Moment bounds for two spin-1 ions joined by a ligand at 100°

The cluster has six orbitals and eight electrons, with model parameters in eV:
- ions A and B: orbitals d₁ and d₂ at ε = −10; U = 8, J = 1
- ligand L: orbitals x and y at ε = −6; U = 3, J = 0.6
Each atom has Σ εᵢnᵢ + U Σ nᵢ↑nᵢ↓, plus Kanamori's (U − 5J/2)nᵢnⱼ − 2J Sᵢ·Sⱼ + J(c†ᵢ↑c†ᵢ↓cⱼ↓cⱼ↑ + h.c.) for each pair of its orbitals. The hopping −t Σσ (c†ᵢσ cⱼσ + h.c.) has t = 1.15 for A(d₁)–L(x); t = −1.15 for B(d₁)–L(x); t = 0.96 for A(d₁)–L(y) and B(d₁)–L(y).

E(S) is this finite model's lowest energy with total spin S, measured from −42 eV, the rounded minimum without hopping. Do high-degree operators on single atoms or bilinears between atoms give the better lower bound?

Bounds are rounded outwards (lower ones down, upper ones up). Gaps and percentages come from the printed numbers, and those marked ≤ are rounded up.

Writing n(s) for n electrons with spin s, the interacting atoms have these lowest energies at and near their fillings:
- A and B: 1(1/2) at −10; 2(0) at −13; 2(1) at −15; 3(1/2) at −11
- L: 2(0) at −9.6; 2(1) at −10.8; 3(1/2) at −12; 4(0) at −12

Without hopping, a lowest state has 2(1) on A, 4(0) on L and 2(1) on B, at −15 − 12 − 15. With it, numerical eigenvectors give E(0) ≤ −0.98436, E(1) ≤ −0.98453 and E(2) ≤ −0.98488. For certified lower bounds we minimize ⟨H⟩ over symmetric moments that make ⟨X†Y⟩ positive semidefinite for X and Y in one list for the whole cluster, in a state annihilated by Σnᵢ − 8, by the total Sᶻ − S and S⁺, and by operators that lead to an impossible sector. The list always has 1, c, c† and the bilinears within each atom.

One route adds the bilinears between atoms, which gives the D, Q and G conditions. The other makes each interacting atom's density matrix positive, and adds the spin-½ parts of its cubic operators c†cc and quintic ones c†c†ccc, with adjoints, in which just one orbital, a hopping one, appears an odd number of times. For example, with A's orbitals numbered in order, the commutator of c₁↑ with that atom's energy is −10c₁↑ + 8n₁↓c₁↑ + 5n₂↑c₁↑ + 6n₂↓c₁↑ − S⁻₂c₁↓ + c†₁↓c₂↓c₂↑. Spin dressing adds Sᶻc↑ + S⁻c↓, with an ion's spin and another atom's hopping electron.

constraints | moments for each S | seconds | E(0) ≥ | E(1) ≥ | E(2) ≥ | gap/|E(1)|
atomic density matrices | 87, 173, 173 | 0.3 | −1.268 | −1.218 | −0.9951 | 24%
those + cubic | 207, 413, 413 | 1.2 | −1.0704 | −1.0465 | −0.98489 | 6.3%
those + cubic + quintic | 487, 973, 973 | 5.5 | −1.0580 | −1.0417 | −0.98489 | 5.8%
DQG | 153, 354, 354 | 0.6 | −0.98528 | −0.98462 | −0.98489 | ≤0.01%
DQG + atomic density matrices | 163, 371, 371 | 1.3 | −0.98528 | −0.98462 | −0.98489 | ≤0.01%
both routes | 523, 1091, 1091 | 8.4 | −0.98517 | −0.98458 | −0.98489 | ≤0.01%
both + spin dressing | 636, 1343, 1343 | 16 | −0.98455 | −0.98458 | −0.98489 | ≤0.01%

For the triplet, which hopping takes down to −0.985 eV, DQG ends within 0.09 meV, while the atomic route leaves 57.17 meV. The trial states put the triplet 0.35 meV above the quintet, and the table proves at least 0.3 meV. These are some uncertified optimal moments for S = 1, each rounded on its own, where a hop is Σσ (c†c + h.c.).

mean of | first row | with cubic | DQG | last row | trial state, symmetrized
electrons in A(d₁) | 1.000 | 1.063 | 1.095 | 1.095 | 1.095
electrons in A(d₂) | 1.151 | 1.050 | 1.000 | 1.000 | 1.000
electrons in L(x) | 1.760 | 1.863 | 1.886 | 1.887 | 1.887
electrons in L(y) | 1.939 | 1.911 | 1.923 | 1.923 | 1.923
electrons in B(d₁) | 1.000 | 1.063 | 1.095 | 1.095 | 1.095
electrons in B(d₂) | 1.151 | 1.050 | 1.000 | 1.000 | 1.000
spin squared on A | 1.810 | 1.857 | 1.881 | 1.881 | 1.881
spin squared on B | 1.810 | 1.857 | 1.881 | 1.881 | 1.881
hop A(d₁)–L(x) | 0.846 | 0.519 | 0.458 | 0.458 | 0.458
hop A(d₁)–L(y) | 0.250 | 0.397 | 0.368 | 0.368 | 0.368
hop L(x)–B(d₁) | −0.846 | −0.519 | −0.458 | −0.458 | −0.458
hop L(y)–B(d₁) | 0.250 | 0.397 | 0.368 | 0.368 | 0.368
spin product of A and B | −0.792 | −0.854 | −0.907 | −0.907 | −0.907

Scaling every hopping changes the comparison as follows, leaving out S = 2 (within 1 meV throughout).

S | factor | E(S) ≤ | with cubic | gap | DQG | gap
0 | 0.25 | −0.069422 | −0.06995 | 0.76% | −0.069430 | ≤0.02%
0 | 0.5 | −0.26991 | −0.2776 | 2.8% | −0.27002 | 0.041%
0 | 2 | −3.1476 | −3.720 | 18% | −3.1531 | 0.17%
0 | 4 | −12.6714 | −12.778 | 0.84% | −12.6853 | 0.11%
1 | 0.25 | −0.069425 | −0.06983 | 0.58% | −0.069426 | ≤0.01%
1 | 0.5 | −0.26995 | −0.2756 | 2.1% | −0.26997 | ≤0.01%
1 | 2 | −3.1445 | −3.605 | 15% | −3.1458 | 0.041%
1 | 4 | −10.7093 | −11.105 | 3.7% | −10.7271 | 0.17%